Positive kernels for the spin-½ chain with Heisenberg couplings (1/2)^(r − 1) and short-range Ising bonds

Each site n ∈ ℤ has a spin Sₙ of length ½ (ħ = 1), and

H = Σₙ Σᵣ J(r) Sₙ·Sₙ₊ᵣ + Σₙ [SᶻₙSᶻₙ₊₁],

with J(r) = (1/2)^(r − 1) for every r ≥ 1. Bound the ground-state energy per site, e, with no cut-off on the range.

Bounds are rounded outwards (lower ones down, upper ones up), and each term of a lower bound, such as the self-energy, is rounded down. Gaps and percentages come from the printed numbers.

For a block of ℓ adjacent spins with total spin T, let Q(ℓ) = T² ≥ 0. Summed over positions, it holds each pair at distance r < ℓ with weight 2(ℓ − r), and each Sₙ² with weight ℓ. Since J = 1, 1/2, 1/4, 1/8, 1/16, 1/32, … is convex, the numbers a(ℓ) = [J(ℓ − 1) − 2J(ℓ) + J(ℓ + 1)]/2 are positive: a(4) = 1/32, a(5) = 1/64, a(6) = 1/128, a(7) = 1/256, …. Per site, the sum of a(ℓ)Q(ℓ) over ℓ ≥ 4 is ½G(0) Sₙ² + Σᵣ G(r) Sₙ·Sₙ₊ᵣ, where G equals J for r ≥ 3 and continues inwards along a straight line, G(2) = 3/8, G(1) = 1/2 and G(0) = 5/8. G is called a positive kernel because this operator is nonnegative. Odd blocks have half-integer spin and Q ≥ 3/4, so it is even at least (3/4)[a(5) + a(7) + …] ≥ 0.0156.

Taking that operator out of H leaves J − G = 1/2 at r = 1 and 1/8 at r = 2, the short-range terms, and the self-energy −(5/16) Sₙ² = −15/64. Apart from that constant, this is the sum of the translates of

K = (1/4) (S₁·S₂ + S₂·S₃) + (1/8) S₁·S₃ + (1/2) (Sᶻ₁Sᶻ₂ + Sᶻ₂Sᶻ₃),

and so at least K's lowest level per site. The sectors of K begin at −(5 + 2√17)/32 ≈ −0.41394 for total Sᶻ = ±½ (3 states) and 0.40625 for ±3/2 (1). So e ≥ −0.414 − 0.2344 + 0.0156 = −0.6328.

A matrix-product state of bond dimension 24, with blocks of over 49 spins bounded piecewise by Cauchy–Schwarz, gives e ≤ −0.549. It has ⟨Q(4)⟩ = 0.87, ⟨Q(5)⟩ = 1.07, ⟨Q(6)⟩ = 1.05, ⟨Q(7)⟩ = 1.23 and ⟨Q(12)⟩ = 1.52. Its Σ a(ℓ)[⟨Q(ℓ)⟩ − min Q(ℓ)] over 4 ≤ ℓ ≤ 49 is 0.046, which is 55% of the gap from −0.549 down to −0.6328.

Using only blocks with ℓ ≥ 6 gives G(0), …, G(4) ≈ 0.2188, 0.1875, 0.15625, 0.1250, 0.0938, so J − G ≈ 0.8125, 0.3438, 0.1250, 0.0312. Sharing each remaining term unevenly among its copies on five spins gives

K = 0.1 S₁·S₂ + 0.30625 S₂·S₃ + 0.30625 S₃·S₄ + 0.1 S₄·S₅ + 0.3438 S₂·S₄ + 0.0625 S₁·S₄ + 0.0625 S₂·S₅ + 0.0312 S₁·S₅ + 0.1 Sᶻ₁Sᶻ₂ + 0.4 Sᶻ₂Sᶻ₃ + 0.4 Sᶻ₃Sᶻ₄ + 0.1 Sᶻ₄Sᶻ₅.

The sectors of K begin at −0.5082 for total Sᶻ = ±½, −0.263 for ±3/2 and 37/64 ≈ 0.578 for ±5/2. So e ≥ −0.5082 − 0.0821 (self-energy) + 0.0039 (odd blocks) − 0.0001 (rounding of the couplings) = −0.5865.

Below, couplings that fit in a cluster are bounded by minimizing over density matrices with equal left and right marginals. The longer ones are each set to their least value, −0.75 J(r), or absorbed in a kernel that equals J at those distances. It is the straight line, or an optimized one that may hold any squares of weighted sums of 25 adjacent spins and reweight the odd blocks. A gap is the distance to −0.549 as a fraction of |e| ≈ 0.549.

spins | ΣJ beyond the cluster | bond by bond | gap | straight line | gap | optimized | gap | its time
3 | 0.50 | −0.934 | 70% | −0.6327 | 15% | −0.625 | 14% | 0.1 s
4 | 0.25 | −0.868 | 58% | −0.62501 | 14% | −0.622 | 13% | 0.2 s
5 | 0.13 | −0.662 | 21% | −0.586 | 6.7% | −0.584 | 6.4% | 0.2 s
6 | 0.063 | −0.644 | 17% | −0.584 | 6.4% | −0.583 | 6.2% | 0.3 s
7 | 0.031 | −0.5864 | 6.8% | −0.568 | 3.5% | −0.567 | 3.3% | 0.5 s
8 | 0.016 | −0.582 | 6.0% | −0.567 | 3.3% | −0.567 | 3.3% | 3 s

Altogether −0.567 ≤ e ≤ −0.549. The lower bound comes from the table's optimized entry for eight spins, by a separate certificate that is not printed. On eight spins the optimized kernel leaves a gap of 0.018, 1.8 times smaller than the 0.033 from bounding far bonds one by one. The kernels there, and the uncertified means of Sₙ·Sₙ₊ᵣ, are:

r | J | straight-line G | optimized G | mean with the optimized G | in the trial state
0 | – | 0.0391 | 0.0444 | – | –
1 | 1.0 | 0.0352 | 0.0388 | −0.441 | −0.427
2 | 0.50 | 0.0313 | 0.0354 | 0.196 | 0.187
3 | 0.25 | 0.0273 | 0.0303 | −0.186 | −0.158
4 | 0.13 | 0.0234 | 0.0262 | 0.156 | 0.126
5 | 0.063 | 0.0195 | 0.0218 | −0.186 | −0.117
6 | 0.031 | 0.0156 | 0.0171 | 0.196 | 0.106
7 | 0.016 | 0.0117 | 0.0129 | −0.441 | −0.102